A donor in a parabolic dot and a tilted magnetic field

The dot has frequency 1 along an axis at sin²θ = 0.64 to z, and 0.25 across it, and B = 1 lies along z. In effective atomic units and without spin, H = ½(p + A)² + 0.33125x² + 0.03125y² + 0.2z² + 0.45xz − 1/r, with A = (−½y, ½x, 0). Enclose E, the lowest level with even parity under inversion, in the 3D continuum.

Bounds, including intermediate ones, are rounded outwards (lower ones down, upper ones up). Gaps and percentages come from the printed numbers.

Expanded, H = H₀ − 1/r with H₀ = ½p² + 0.45625x² + (5/32)y² + 0.2z² + 0.45xz + ½L_z. Its normal modes have Ω⁶ − 2.125Ω⁴ + 0.52890625Ω² − 1/256 = 0, or Ω = 0.08728, 0.5281 and 1.356. So its spectrum in the sector starts at E₀ ≈ 0.9857.

By the diamagnetic inequality, 0.365(p + A)² − 1/r ≥ −0.5/0.73. The rest of H is at least 0.429, so E ≥ −0.256. Giving 0.095p² to the attraction puts its level n = 1 at −0.5/0.19. Then H₀ − 0.095p² has Ω⁶ − 1.81625Ω⁴ + 0.35216Ω² − 8.0051e-5 = 0, or Ω = 0.01509, 0.4695 and 1.263, so it's at least 0.873. Together, E ≥ −1.759. From above, the trial function e^(−λr) with nℓ, m = 1s, 0 has ⟨H⟩ = 0.5λ² − λ + 0.8125/λ², and λ = 1.5 gives E ≤ −0.013.

To prove E ≥ ε, show that H − ε has no negative eigenvalue. For a share t of the kinetic energy, write H − ε = [t(p² + λ²)/2 − 1/r] + W. The bracket is diagonal in the Sturmians, which are Coulomb functions with the common exponent λ and ⟨1/r⟩ = 1. Its entries are tλn − 1, with n = radial nodes + ℓ + 1, so only the first few are negative. If W ≥ 0, then W ≥ WP(PWP)⁻¹PW for any projector P (Aronszajn), and with P on a few Sturmians that leaves a finite matrix. For one function φ, with w = ⟨s, Wφ⟩ on each Sturmian s, the determinant changes sign, so that one negative eigenvalue is lifted, if ⟨φ, Wφ⟩ + Σw²/(tλn − 1) < 0. Sturmians left out of a table have w = 0.

Take t = 0.2, λ = 3.5 and ε = −0.37. Then H₀ − 0.1p² has Ω⁶ − 1.8Ω⁴ + 0.344Ω² = 0, or Ω = 0, 0.466217 and 1.25803, so it's at least 0.86212. That is at least ε + tλ²/2 = 0.855, so W ≥ 0. For the single Sturmian φ with nℓ, m = 1s, 0, which L_z annihilates,
  Wφ = [2.8/r − 5.755 + 0.45625x² + (5/32)y² + 0.2z² + 0.45xz]φ.
The table has each operator's element between s and φ at λ = 1. By scaling, w is their sum with the weights −5.755/3.5 ≈ −1.6443, 0.45625/3.5³ ≈ 0.010641, 0.15625/3.5³ ≈ 0.0036443, 0.2/3.5³ ≈ 0.0046647 and 0.45/3.5³ ≈ 0.010496, plus 2.8 for s = φ.
s (nℓ, m) | overlap | x² | y² | z² | xz | w | tλn − 1 | w²/(tλn − 1)
1s, 0 | 1 | 1 | 1 | 1 | 0 | 1.175 | −0.3 | −4.602
2s, 0 | −√2/2 | −3√2/2 | −3√2/2 | −3√2/2 | 0 | 1.122 | 0.4 | 3.147
3s, 0 | 0 | √3 | √3 | √3 | 0 | 0.03282 | 1.1 | 9.8e-4
3d, 2 | 0 | 3/2 | −3/2 | 0 | 0 | 0.01050 | 1.1 | 1.0e-4
3d, 1 | 0 | 0 | 0 | 0 | −3/2 | −0.01574 | 1.1 | 2.3e-4
3d, 0 | 0 | −√6/2 | −√6/2 | √6 | 0 | −0.006070 | 1.1 | 3.3e-5
3d, −1 | 0 | 0 | 0 | 0 | 3/2 | 0.01574 | 1.1 | 2.3e-4
3d, −2 | 0 | 3/2 | −3/2 | 0 | 0 | 0.01050 | 1.1 | 1.0e-4
4s, 0 | 0 | −1/2 | −1/2 | −1/2 | 0 | −0.009475 | 1.8 | 5.0e-5
4d, 2 | 0 | −√6/4 | √6/4 | 0 | 0 | −0.004285 | 1.8 | 1.0e-5
4d, 1 | 0 | 0 | 0 | 0 | √6/4 | 0.006427 | 1.8 | 2.3e-5
4d, 0 | 0 | 1/2 | 1/2 | −1 | 0 | 0.002478 | 1.8 | 3.4e-6
4d, −1 | 0 | 0 | 0 | 0 | −√6/4 | −0.006427 | 1.8 | 2.3e-5
4d, −2 | 0 | −√6/4 | √6/4 | 0 | 0 | −0.004285 | 1.8 | 1.0e-5
The last column and ⟨φ, Wφ⟩ = 1.175 add up to −0.28 < 0. That lifts the bracket's only negative entry, so E ≥ −0.37.

A mixture φ = Σ c·s does better, at t = 0.19, λ = 3 and ε = −0.24. Then H₀ − 0.095p² has Ω⁶ − 1.81625Ω⁴ + 0.352157Ω² − 8.00508e-5 = 0, or Ω = 0.0150858, 0.469521 and 1.26316, so it's at least 0.87388. That covers ε + tλ²/2 = 0.615. With ⟨X⟩ for ⟨s, Xφ⟩ at λ = 3,
  w = ⟨s, Wφ⟩ = 2.43·n·c − 4.26⟨1⟩ + 0.45625⟨x²⟩ + 0.15625⟨y²⟩ + 0.2⟨z²⟩ + 0.45⟨xz⟩, as L_z annihilates φ.
s (nℓ, m) | c | ⟨1⟩ | ⟨x²⟩ | ⟨y²⟩ | ⟨z²⟩ | ⟨xz⟩ | w | tλn − 1 | w²/(tλn − 1)
1s, 0 | 6 | 2.4714 | 0.37936 | 0.37936 | 0.37936 | 0 | 4.360 | −0.43 | −44.21
2s, 0 | −2 | −2.7475 | −0.98992 | −0.98992 | −0.98992 | 0 | 1.180 | 0.14 | 9.946
3s, 0 | 0 | 0.8165 | 1.111 | 1.111 | 1.111 | 0 | −2.576 | 0.71 | 9.346
3d, 2 | 0 | 0 | 0.7262 | −0.7262 | 0 | 0 | 0.2179 | 0.71 | 0.067
3d, 1 | 0 | 0 | 0 | 0 | 0 | −0.7262 | −0.3268 | 0.71 | 0.15
3d, 0 | 0 | 0 | −0.5929 | −0.5929 | 1.186 | 0 | −0.1260 | 0.71 | 0.022
3d, −1 | 0 | 0 | 0 | 0 | 0 | 0.7262 | 0.3268 | 0.71 | 0.15
3d, −2 | 0 | 0 | 0.7262 | −0.7262 | 0 | 0 | 0.2179 | 0.71 | 0.067
4s, 0 | 0 | 0 | −0.5825 | −0.5825 | −0.5825 | 0 | −0.4733 | 1.28 | 0.18
4d, 2 | 0 | 0 | −0.5210 | 0.5210 | 0 | 0 | −0.1563 | 1.28 | 0.019
4d, 1 | 0 | 0 | 0 | 0 | 0 | 0.5210 | 0.2345 | 1.28 | 0.043
4d, 0 | 0 | 0 | 0.4254 | 0.4254 | −0.8508 | 0 | 0.09040 | 1.28 | 0.0064
4d, −1 | 0 | 0 | 0 | 0 | 0 | −0.5210 | −0.2345 | 1.28 | 0.043
4d, −2 | 0 | 0 | −0.5210 | 0.5210 | 0 | 0 | −0.1563 | 1.28 | 0.019
5s, 0 | 0 | 0 | 0.11712 | 0.11712 | 0.11712 | 0 | 0.09516 | 1.85 | 0.0049
5d, 2 | 0 | 0 | 0.1200 | −0.1200 | 0 | 0 | 0.03600 | 1.85 | 7.0e-4
5d, 1 | 0 | 0 | 0 | 0 | 0 | −0.1200 | −0.05400 | 1.85 | 0.0016
5d, 0 | 0 | 0 | −0.09799 | −0.09799 | 0.1960 | 0 | −0.02082 | 1.85 | 2.3e-4
5d, −1 | 0 | 0 | 0 | 0 | 0 | 0.1200 | 0.05400 | 1.85 | 0.0016
5d, −2 | 0 | 0 | 0.1200 | −0.1200 | 0 | 0 | 0.03600 | 1.85 | 7.0e-4
Here Σ cw = 23.80 and the last column sums to −24.14. Their total is negative, so E ≥ −0.24.

Now P takes all Sturmians with n ≤ N. The upper bound is Rayleigh–Ritz's in the same shells, with its own λ, and both are checked in interval arithmetic.
N | functions | λ | t | lower | upper | gap/binding | seconds, given λ
1 | 1 | 3.5 | 0.2 | −0.37 | −0.013 | 0.33 | 0.02
2 | 2 | 3.5 | 0.17 | −0.166 | −0.054 | 0.10 | 0.02
3 | 8 | 3.5 | 0.163 | −0.106 | −0.0818 | 0.022 | 0.03
5 | 29 | 3.5 | 0.161 | −0.0920 | −0.09040 | 0.0015 | 0.04
7 | 72 | 3.5 | 0.1608 | −0.090970 | −0.090833 | 1.3e-4 | 0.1
10 | 190 | 3.5 | 0.1608 | −0.0908799 | −0.0908759 | 3.7e-6 | 0.4
14 | 504 | 4 | 0.1258 | −0.090877233 | −0.090877184 | 4.6e-8 | 5
With E₀ ≈ 0.9856526357, the binding energy obeys 1.076529819 ≤ E₀ − E ≤ 1.076529869, and relative gaps use its lower end. The earlier lower bounds fall short of the best upper one by 15% (diamagnetic inequality), 155% (shared kinetic energy), 26% (one-function projection) and 14% (mixture).

Perturbation theory from −1/2 adds 0.8125 at first order, and −2.366 (ℓ = 0) and −1181/1536 (ℓ = 2) at second order. Its total, −2.82, is below the best lower bound by 254% of the binding energy.

Keeping only the lowest angular momenta, at N = 7 and the same λ, with t searched afresh:
max ℓ | its weight in ψ at N = 14 (uncertified) | lower | upper
0 | 0.9840 | −0.0988 | −0.062
2 | 0.0154 | −0.09131 | −0.0894
4 | 5.1e-4 | −0.090978 | −0.09075

The best Ritz function's moments (uncertified), with the first trial's in brackets, are ⟨1/r⟩ ≈ 1.37 (1.50), ⟨x²⟩ ≈ 0.369 (0.444), ⟨y²⟩ ≈ 0.479 (0.444), ⟨z²⟩ ≈ 0.476 (0.444), ⟨xz⟩ ≈ −0.0871 (0) and ⟨L_z⟩ ≈ −0.0126 (0).

Other levels, bounded the same way:
sector | level | lower | upper | level − E ≥ | ≤
odd ℓ | 1 | 0.4958 | 0.4961 | 0.5866 | 0.5870

The sector's lowest level of H + gz² is concave in g, and its slope is the mean ⟨z²⟩. So the chords between lower bounds at ±g and E ≤ −0.090877184 enclose that mean.
g | lower at g | lower at −g | mean ≥ | ≤
0.009 | −0.086630083 | −0.095194406 | 0.4719 | 0.4797
0.0009 | −0.090449451 | −0.091305726 | 0.47525 | 0.47616
0.00009 | −0.090834424 | −0.090920058 | 0.4751 | 0.4764